Ground-state bootstrap of coupled anharmonic modes

On the whole of ℝ³, with ħ = 1, H = ½(p_x² + p_y² + p_z²) + V and
  V = −x² + 0.5x⁴ − y² + 0.5y⁴ + 2z² + 0.1z⁴ − 0.25x³y − 0.1xy + 0.25xz².
Bound the ground energy E₀ on both sides.

Bounds, including derived ones, are rounded outwards (lower ones down, upper ones up). Widths, growth factors and percentages come from the printed numbers.

The ground state is invariant under z → −z. The partial derivatives of V are
  V_x = 2x³ − 0.75x²y + 0.25z² − 2x − 0.1y
  V_y = −0.25x³ + 2y³ − 0.1x − 2y
  V_z = 0.4z³ + 0.5xz + 4z
Stationarity, ⟨[H, O]⟩ = 0, gives
  O = xp_x: ⟨p_x²⟩ = 2⟨x⁴⟩ − 0.75⟨x³y⟩ + 0.25⟨xz²⟩ − 2⟨x²⟩ − 0.1⟨xy⟩
  O = yp_y: ⟨p_y²⟩ = −0.25⟨x³y⟩ + 2⟨y⁴⟩ − 0.1⟨xy⟩ − 2⟨y²⟩
  O = zp_z: ⟨p_z²⟩ = 0.4⟨z⁴⟩ + 0.5⟨xz²⟩ + 4⟨z²⟩
  O = p_x: 2⟨x³⟩ − 0.75⟨x²y⟩ + 0.25⟨z²⟩ − 2⟨x⟩ − 0.1⟨y⟩ = 0
  O = p_y: −0.25⟨x³⟩ + 2⟨y³⟩ − 0.1⟨x⟩ − 2⟨y⟩ = 0
So E₀ = ⟨ε⟩, with ε = 1.5x⁴ − 0.75x³y + 1.5y⁴ + 0.3z⁴ + 0.625xz² − 2x² − 0.2xy − 2y² + 4z².

Every state has ⟨O†O⟩ ≥ 0, and the ground state also has ⟨O†[H, O]⟩ ≥ 0, as O cannot lower its energy. For O = ∂_x + W, with a polynomial W, these are ⟨P⟩ ≥ 0 and ⟨N⟩ ≥ 0, where
  P = xV_x + W² − W_x, N = ½V_xx − 2WV_x + 0.5|∇W|², and likewise in the other variables.

From below:
  O = ∂_x + 0.5x − 0.4y − 0.1x² + 0.3z²: P₁ = 2.01x⁴ − 0.75x³y − 0.06x²z² + 0.09z⁴ − 0.1x³ + 0.08x²y + 0.55xz² − 0.24yz² − 1.75x² − 0.5xy + 0.16y² + 0.2x − 0.5
  O = ∂_y − 0.4x + 0.6y + 0.1z²: P₂ = −0.25x³y + 2y⁴ + 0.01z⁴ − 0.08xz² + 0.12yz² + 0.16x² − 0.58xy − 1.64y² − 0.6
  O = ∂_z + 2z + 0.1xz: P₃ = 0.01x²z² + 0.4z⁴ + 0.9xz² + 8z² − 0.1x − 2
  ε − 0.5P₁ − 0.5P₂ − 0.5P₃ = 0.495x⁴ − 0.25x³y + 0.025x²z² + 0.5y⁴ + 0.05z⁴ + 0.05x³ − 0.04x²y − 0.06xz² + 0.06yz² − 1.205x² + 0.34xy − 1.26y² − 0.05x + 1.55
This equals −0.15 + Σ vᵀGv, where the positive pivots of G's Gaussian elimination show that it is a sum of squares:
  v = (z², y², xy, x², x, 1), G = [0.05, −0.01445, 0, 0.0125, −0.03, −0.0197; −0.01445, 0.5, 0, −0.023, 0, −0.63; 0, 0, 0.046, −0.125, −0.02, 0.17; 0.0125, −0.023, −0.125, 0.495, 0.025, −0.619; −0.03, 0, −0.02, 0.025, 0.033, −0.025; −0.0197, −0.63, 0.17, −0.619, −0.025, 1.7], pivots ≈ 0.050, 0.50, 0.046, 0.15, 0.0029, 0.042
  v = (yz, z), G = [0.0289, 0.03; 0.03, 0.0394], pivots ≈ 0.029, 0.0083
Hence E₀ ≥ −0.15.

From above:
  O = ∂_x + 2.1x − 0.1y: N₄ = −8.4x⁴ + 3.55x³y − 0.15x²y² − 1.05xz² + 0.05yz² + 11.4x² − 0.73xy − 0.02y² + 1.21
  O = ∂_y − 0.1x + 2.2y: N₅ = −0.05x⁴ + 1.1x³y + 0.4xy³ − 8.8y⁴ − 0.02x² + 0.04xy + 11.8y² + 1.425
  O = ∂_z + 2.1z: N₆ = −1.68z⁴ − 2.1xz² − 16.2z² + 0.25x + 4.205
  −ε − 0.19N₄ − 0.18N₅ − 0.24N₆ + 0.01V_x = 0.105x⁴ − 0.1225x³y + 0.0285x²y² − 0.072xy³ + 0.084y⁴ + 0.1032z⁴ + 0.02x³ − 0.0075x²y + 0.0785xz² − 0.0095yz² − 0.1624x² + 0.3315xy − 0.1202y² − 0.1095z² − 0.08x − 0.001y − 1.4956
This equals −1.8 + vᵀGv:
  v = (z², y², xy, x², y, x, 1), G = [0.1032, 0, 0, 0, −0.00475, 0.03925, −0.05475; 0, 0.084, −0.036, −0.029, 0, 0.0027, −0.0743; 0, −0.036, 0.0865, −0.06125, −0.0027, −0.0084, 0.143; 0, −0.029, −0.06125, 0.105, 0.00465, 0.01, −0.104; −0.00475, 0, −0.0027, 0.00465, 0.0284, 0.02275, −0.0005; 0.03925, 0.0027, −0.0084, 0.01, 0.02275, 0.0456, −0.04; −0.05475, −0.0743, 0.143, −0.104, −0.0005, −0.04, 0.3044], pivots ≈ 0.10, 0.084, 0.071, 0.019, 0.028, 0.0087, 0.021
Hence E₀ ≤ 1.8.

Give weight 1 to x, y and z and weight 2 to each momentum. Both conditions, for all O up to a total weight, and stationarity, for products of two such O, form a semidefinite program in the moments. Its least and greatest ⟨H⟩ bound E₀, and its duals are checked exactly. The width between the bounds is relative to the zero-point energy, E₀ − min V ≈ 2.59.

constraints | free moments | lower | upper | width | seconds
⟨V⟩ with position moments only | 21 | −1.4966 | none | — | 0.03
weight 2, without ⟨O†[H, O]⟩ ≥ 0 | 18 | 0.01 | none | — | 0.04
weight 2 (13 operators) | 28 | 0.01 | 1.70 | 0.65 | 0.06
weight 3 (32 operators) | 78 | 1.056 | 1.40 | 0.13 | 0.5
weight 4 (71 operators) | 149 | 1.09675 | 1.162 | 0.025 | 6
weight 5 (140 operators) | 297 | 1.0972013 | 1.09784 | 2.5×10⁻⁴ | 87

Trial states give E₀ ≤ 1.151 (Hartree product) and E₀ ≤ 1.0972077 (24 oscillator states a variable). The bootstrap's upper bound passes the first at weight 5.

With constraints left out at weight 3, each bound's distance from the opposite end of the best interval, [1.0972013, 1.0972077], grows by the factor in brackets:

restriction | lower | upper
momenta appear in no product | 1.044 (×1.3) | 1.63 (×1.8)
no O above weight 2 mixes variables | 0.98 (×2.8) | 1.41 (×1.0)
no O above weight 2 mixes three variables | 1.056 (×1.0) | 1.40 (×1.0)
no O of weight 3 acts on y | 0.49 (×15) | 1.50 (×1.3)
no O of weight 3 acts on z | 1.044 (×1.3) | 1.42 (×1.1)

The same constraints bound other means. The further columns are uncertified.

mean of | certified at weight 3 | a loose optimum at weight 2, without ⟨O†[H, O]⟩ ≥ 0 | Hartree product state
x | [−0.7, 0.6] | −0.012 | −0.16
y | [−0.6, 0.6] | −0.0024 | −0.11
x² | [0.53, 1.04] | 1.47 | 0.62
y² | [0.51, 0.92] | 1.30 | 0.61
z² | [0.234, 0.252] | 0.25 | 0.24
xy | [−0.07, 0.66] | 0.85 | 0.018
y²z² | [0.12, 0.23] | 0.32 | 0.15
x²z² | [0.12, 0.27] | 0.36 | 0.15
x⁴ | [0.8, 1.9] | 2.22 | 0.89

The covariance of x and y is in [−0.5, 1.1], which leaves its sign open. A Gaussian with variances 0.5, 0.5 and 0.24, centred at (−0.08, −0.04, 0), gives E₀ ≤ 1.266, above the best upper bound by 6.5% of the zero-point energy. The harmonic approximation min V + ½Σω, with min V ≈ −1.497 and ω ≈ 2.05, 2.15, 2.60, gives 1.903, which is provably too high.